Borromean windows of AAABC and its parts, in Morse wells

Particles move in the three-dimensional continuum at zero total momentum, with H = Σkᵢpᵢ² + gΣxᵢⱼ v(rᵢⱼ), p = −i∇ and v(r) = 2 exp(−2r) − exp(−r). Here k = ħ²/2m is 1 for A, 1 for B and 1/4 for C, and x is 1 for AA, 1 for AB, 0.53 for AC and 0.31 for BC. Like particles are bosons. For AAA, AAB, AAC, ABC, AAAB, AAAC, AABC and AAABC, numbered as written, bound the critical g above which H has negative spectrum. Which can be bound while none of their parts is?

Bounds are rounded outwards (lower ones down, upper ones up), which can only narrow a proved window. The table's ratios come from the printed bounds, and are also rounded outwards.

Counting nodes at zero energy shows that p² + gv first binds at g₀ ∈ [2.3818, 2.3819]. So a pair binds at g₀(kᵢ + kⱼ)/x, which is in [4.763, 4.764] for AA, [4.763, 4.764] for AB, [5.617, 5.618] for AC and [9.604, 9.605] for BC.
If the kinetic energy T is at least Σaᵢⱼpᵢⱼ², with each pᵢⱼ conjugate to rᵢⱼ, then H ≥ 0 for g ≤ g₀ min(a/x). The naive shares (kᵢ + kⱼ)/(number of bodies − 1) drop each pair's overall motion, and Hall and Post's (kᵢ + kⱼ)(mᵢ + mⱼ)/Σm do not. Better still, take a simplex with squared edges Dᵢⱼ, put (Dⱼₗ − Dᵢₗ)/2Dᵢⱼ of each spectator's pₗ into pᵢⱼ, match T whenever pᵢ = −pⱼ and the rest vanish, and tune D until a is nearly proportional to x. Shares and their equations are exact rationals, used unrounded, and decimals of a/x are rounded down. In the other direction, a trial state has negative energy above g = ⟨T⟩/⟨−Σxv⟩.

AAA. For AA, the naive a/x = 1 gives 2.381, and Hall and Post's 4/3 gives 3.175.

AAB. For AA and AB, the naive a/x = (1, 1) gives 2.381, and Hall and Post's (4/3, 4/3) gives 3.175. Edges D₁₂ = 1 and D₁₃ = 1 give p₁₂ = (p₁ − p₂)/2 and p₁₃ = (p₁ − p₃)/2. Matching needs
a₁₂ + (1/2) a₁₃ = 2
(1/4) a₁₂ + (5/4) a₁₃ = 2
so T = (4/3) p₁₂² + (4/3) (p₁₃² + p₂₃²). Now a/x ≥ (4/3, 4/3), and nothing binds up to 3.175.

AAC. For AA and AC, the naive a/x = (1, 1.179) gives 2.381, and Hall and Post's (2/3, 1.965) gives only 1.587. Edges D₁₂ = 18 and D₁₃ = 15 give p₁₂ = (p₁ − p₂)/2 and p₁₃ = (p₁ − p₃)/2 − (1/10)p₂. Matching needs
a₁₂ + (18/25) a₁₃ = 2
(1/4) a₁₂ + (29/25) a₁₃ = 5/4
so T = (71/49) p₁₂² + (75/98) (p₁₃² + p₂₃²). Now a/x ≥ (71/49, 1.443), and nothing binds up to 3.436.

ABC. For AB, AC and BC, the naive a/x = (1, 1.179, 2.016) gives 2.381, and Hall and Post's (2/3, 1.965, 3.360) gives only 1.587. Edges D₁₂ = 14, D₁₃ = 12 and D₂₃ = 14 give p₁₂ = (p₁ − p₂)/2 + (1/14)p₃, p₁₃ = (p₁ − p₃)/2 and p₂₃ = (p₂ − p₃)/2 − (1/14)p₁. Matching needs
a₁₂ + (1/4) a₁₃ + (16/49) a₂₃ = 2
(9/49) a₁₂ + a₁₃ + (9/49) a₂₃ = 5/4
(16/49) a₁₂ + (1/4) a₁₃ + a₂₃ = 5/4
so T = (196/121) p₁₂² + (104/121) p₁₃² + (245/484) p₂₃². Now a/x ≥ (1.619, 1.621, 1.632), and nothing binds up to 3.856.

AAAB. For AA and AB, the naive a/x = (2/3, 2/3) gives 1.587, and Hall and Post's (1, 1) gives 2.381. Edges D₁₂ = 1 and D₁₄ = 1 give p₁₂ = (p₁ − p₂)/2 and p₁₄ = (p₁ − p₄)/2. Matching needs
(3/2) a₁₂ + (1/2) a₁₄ = 2
(1/2) a₁₂ + (3/2) a₁₄ = 2
so T = (p₁₂² + p₁₃² + p₂₃²) + (p₁₄² + p₂₄² + p₃₄²). Now a/x ≥ (1, 1), and nothing binds up to 2.381.

AAAC. For AA and AC, the naive a/x = (2/3, 0.7861) gives 1.587, and Hall and Post's (4/7, 1.684) gives only 1.361. Edges D₁₂ = 16 and D₁₄ = 13 give p₁₂ = (p₁ − p₂)/2 and p₁₄ = (p₁ − p₄)/2 − (3/26)(p₂ + p₃). Matching needs
(3/2) a₁₂ + 0.7574 a₁₄ ≈ 2
(1/2) a₁₂ + 1.2959 a₁₄ ≈ 1.25
so T ≈ 1.051 (p₁₂² + p₁₃² + p₂₃²) + 0.5591 (p₁₄² + p₂₄² + p₃₄²). Now a/x ≥ (1.051, 1.054), and nothing binds up to 2.503.

AABC. For AA, AB, AC and BC, the naive a/x = (2/3, 2/3, 0.7861, 1.344) gives 1.587, and Hall and Post's (4/7, 4/7, 1.684, 2.880) gives only 1.361. Edges D₁₂ = 65, D₁₃ = 69, D₁₄ = 56 and D₃₄ = 63 give p₁₂ = (p₁ − p₂)/2, p₁₃ = (p₁ − p₃)/2 + (2/69)p₂ + (7/138)p₄, p₁₄ = (p₁ − p₄)/2 − (9/112)p₂ − (3/56)p₃ and p₃₄ = (p₃ − p₄)/2 − (13/126)(p₁ + p₂). Matching needs
a₁₂ + 0.4437 a₁₃ + 0.6736 a₁₄ ≈ 2
(1/4) a₁₂ + 1.2798 a₁₃ + 0.3072 a₁₄ + 0.3638 a₃₄ ≈ 2
(1/4) a₁₂ + 0.2023 a₁₃ + 1.1761 a₁₄ + 0.1575 a₃₄ ≈ 1.25
0.6066 a₁₃ + 0.3986 a₁₄ + a₃₄ ≈ 1.25
so T ≈ 1.112 p₁₂² + 1.106 (p₁₃² + p₂₃²) + 0.5902 (p₁₄² + p₂₄²) + 0.3437 p₃₄². Now a/x ≥ (1.111, 1.106, 1.113, 1.108), and nothing binds up to 2.634.

AAABC. For AA, AB, AC and BC, the naive a/x = (1/2, 1/2, 0.5896, 1.008) gives 1.190, and Hall and Post's (1/2, 1/2, 1.474, 2.520) gives 1.190. Edges D₁₂ = 89, D₁₄ = 93, D₁₅ = 74 and D₄₅ = 81 give p₁₂ = (p₁ − p₂)/2, p₁₄ = (p₁ − p₄)/2 + (2/93)(p₂ + p₃) + (7/186)p₅, p₁₅ = (p₁ − p₅)/2 − (15/148)(p₂ + p₃) − (3/37)p₄ and p₄₅ = (p₄ − p₅)/2 − (19/162)(p₁ + p₂ + p₃). Matching needs
(3/2) a₁₂ + 0.4579 a₁₄ + 0.7232 a₁₅ ≈ 2
(1/2) a₁₂ + 1.5439 a₁₄ + 0.3385 a₁₅ + 0.3810 a₄₅ ≈ 2
(1/2) a₁₂ + 0.2143 a₁₄ + 1.3178 a₁₅ + 0.1465 a₄₅ ≈ 1.25
0.8672 a₁₄ + 0.5265 a₁₅ + a₄₅ ≈ 1.25
so T ≈ 0.8533 (p₁₂² + p₁₃² + p₂₃²) + 0.8522 (p₁₄² + p₂₄² + p₃₄²) + 0.4561 (p₁₅² + p₂₅² + p₃₅²) + 0.2709 p₄₅². Now a/x ≥ (0.8532, 0.8522, 0.8605, 0.8737), and nothing binds up to 2.029.

Sums of correlated Gaussians (their number and time in brackets) give upper bounds. The last column is the critical g relative to the g at which one of the cluster's pairs first binds, so it is at most 1.
cluster | critical g ≥ | ≤, small basis | ≤, large basis | ratio
AAA | 3.175 | 3.798 (8, 0.3 s) | 3.788 (32, 4.1 s) | [0.666, 0.796]
AAB | 3.175 | 3.821 (8, 0.1 s) | 3.789 (32, 1.5 s) | [0.666, 0.796]
AAC | 3.436 | 4.144 (8, 0.1 s) | 4.108 (32, 1.4 s) | [0.721, 0.863]
ABC | 3.856 | 4.609 (8, 0.09 s) | 4.540 (32, 0.5 s) | [0.809, 0.954]
AAAB | 2.381 | 3.045 (6, 0.3 s) | 3.016 (28, 6.8 s) | [0.499, 0.634]
AAAC | 2.503 | 3.200 (6, 0.3 s) | 3.174 (28, 6.2 s) | [0.525, 0.667]
AABC | 2.634 | 3.369 (10, 0.3 s) | 3.334 (48, 8.0 s) | [0.552, 0.700]
AAABC | 2.029 | 2.682 (6, 0.4 s) | 2.655 (28, 14 s) | [0.425, 0.558]
AAA is bound with no bound part for 3.788 < g ≤ 4.763. AAB is bound with no bound part for 3.789 < g ≤ 4.763. AAC is bound with no bound part for 4.108 < g ≤ 4.763. ABC is bound with no bound part for 4.540 < g ≤ 4.763. AAAB is bound with no bound part for 3.016 < g ≤ 3.175. AAAC is bound with no bound part for 3.174 < g ≤ 3.175. AABC has negative spectrum before any pair does, but AAB is only excluded up to 3.175, so which of them binds first is undecided. AAABC has negative spectrum before any pair does, but AAAB is only excluded up to 2.381, so which of them binds first is undecided.